9 to 40 fermions held together by gravity

N identical fermions move in the three-dimensional continuum at zero total momentum, with H = Σpᵢ²/2m + Σv(rᵢⱼ) over all pairs and v(r) = −1/r. Units are ħ = m = 1. They have two spin states. Bound the bottom E of the spectrum when these hold 5 + 4, 9 + 9 or 20 + 20 particles.

Bounds are rounded outwards (lower ones down, upper ones up), with each boson energy in the summary rounded up. Gaps come from the printed numbers.

Pairs. At zero total momentum H is the sum over pairs of ap² + v with a = 2/N (Hall–Post), so an even pair is above that operator's lowest even level, and an odd pair above its lowest odd one (0 if there is none). Even pairs outnumber odd ones by at most Σ(column − row) over the Young diagram whose columns are the spin populations.
Stars. H is also half the sum, over each choice of a central particle, of the others moving independently around it in ap² + v with a = 1/(N − 1) (Lévy-Leblond). They must fill its levels by Pauli's rule. Let Fₙ be the sum of the lowest n states; labels such as 1p count the levels within a partial wave. A spin state with n particles then contributes [(N − n)Fₙ + nFₙ₋₁]/2.
Upper bounds come from determinants of oscillator orbitals, the lowest being exp(−r²/2s), filled in the order x, y, z, xx, xy, xz, yy, …. With Q quanta, their internal kinetic energy is (Q + (3/2)(N − 1))/2s, and their potential energy is a sum of Talmi integrals Iₖ, the means of v in the densities r²ᵏ exp(−r²/2s). As v is concave in r², any tangent α + λr² lies above it, and that solvable problem bounds E from the same side (envelope theory).

N = 5 + 4. At a = 2/9 the even and odd levels are −9/8 and −9/32. The diagram gives −12, so at least 24 of the 36 pairs are odd, and E ≥ 12 × (−9/8) + 24 × (−9/32) ≥ −20.25. At a = 1/8 the lowest states are at or above −2 (1s) and −1/2 (2s, 1p ×3), so E ≥ 2 F₅ + 5 F₄ + 2 F₃ = 2 × (−4) + 5 × (−7/2) + 2 × (−3) ≥ −31.50. The determinant has Q = 8 and ⟨H⟩ = 10/s + (143/16)I₀ + (353/16)I₁ + (17/16)I₂ + (63/16)I₃. At s = 0.929, I₀, I₁, … ≈ −0.827813, −0.551875, −0.441500, −0.378429, so ⟨H⟩ ≈ 10.764 − 21.533 and E ≤ −10.76. The tangent at r = 2.78 has α ≈ −0.539568 and λ ≈ 0.0232721, so E ≤ 36α + 20√(18λ) ≤ −6.47.

N = 9 + 9. At a = 1/9 the even and odd levels are −9/4 and −9/16. The diagram gives −63, so at least 108 of the 153 pairs are odd, and E ≥ 45 × (−9/4) + 108 × (−9/16) ≥ −162.0. At a = 1/17 the lowest states are at or above −17/4 (1s), −17/16 (2s, 1p ×3) and −17/36 (3s, 2p ×3), so E ≥ 9 F₉ + 9 F₈ = 9 × (−187/18) + 9 × (−119/12) ≥ −182.8. The determinant has Q = 26 and ⟨H⟩ = 25.75/s + (103/4)I₀ + (171/2)I₁ − (51/4)I₂ + 44I₃ + (21/2)I₄. At s = 0.414, I₀, I₁, … ≈ −1.240, −0.8267, −0.6614, −0.5669, −0.5039, so ⟨H⟩ ≈ 62.2 − 124.4 and E ≤ −62.2. The tangent at r = 2.04 has α ≈ −0.7353 and λ ≈ 0.05890, so E ≤ 153α + 51.5√(36λ) ≤ −37.5.

N = 20 + 20. At a = 1/20 the even and odd levels are −5 and −5/4. The diagram gives −360, so at least 570 of the 780 pairs are odd, and E ≥ 210 × (−5) + 570 × (−5/4) ≥ −1763. At a = 1/39 the lowest states are at or above −39/4 (1s), −39/16 (2s, 1p ×3), −13/12 (3s, 2p ×3, 1d ×5) and −39/64 (4s, 3p ×3, 2d ×5), so E ≥ 20 F₂₀ + 20 F₁₉ = 20 × (−1053/32) + 20 × (−2067/64) ≥ −1305. The determinant has Q = 90 and ⟨H⟩ ≈ 74.25/s − 366.0/√s. At s = 0.165, ⟨H⟩ ≈ 450 − 901 and E ≤ −451. The tangent at r = 1.45 has α ≈ −1.034 and λ ≈ 0.1640, so E ≤ 780α + 148.5√(80λ) ≤ −268.

Summary. The first bound puts every pair in the even level. The gap is between the best lower bound and the upper one, relative to the size of the lower bound.
N | no Pauli rule | parity | stars | upper bound | gap
5 + 4 | −40.50 | −20.25 | −31.50 | −10.76 | 47% (parity)
9 + 9 | −344.3 | −162.0 | −182.8 | −62.2 | 62% (parity)
20 + 20 | −3900 | −1763 | −1305 | −451 | 65% (stars)
Subtracting the energy of a Gaussian state of as many bosons proves that antisymmetry costs at least −20.25 + 34.37 = 14.12 for N = 9, −162.0 + 292.2 = 130.2 for N = 18 and −1305 + 3310 = 2005 for N = 40.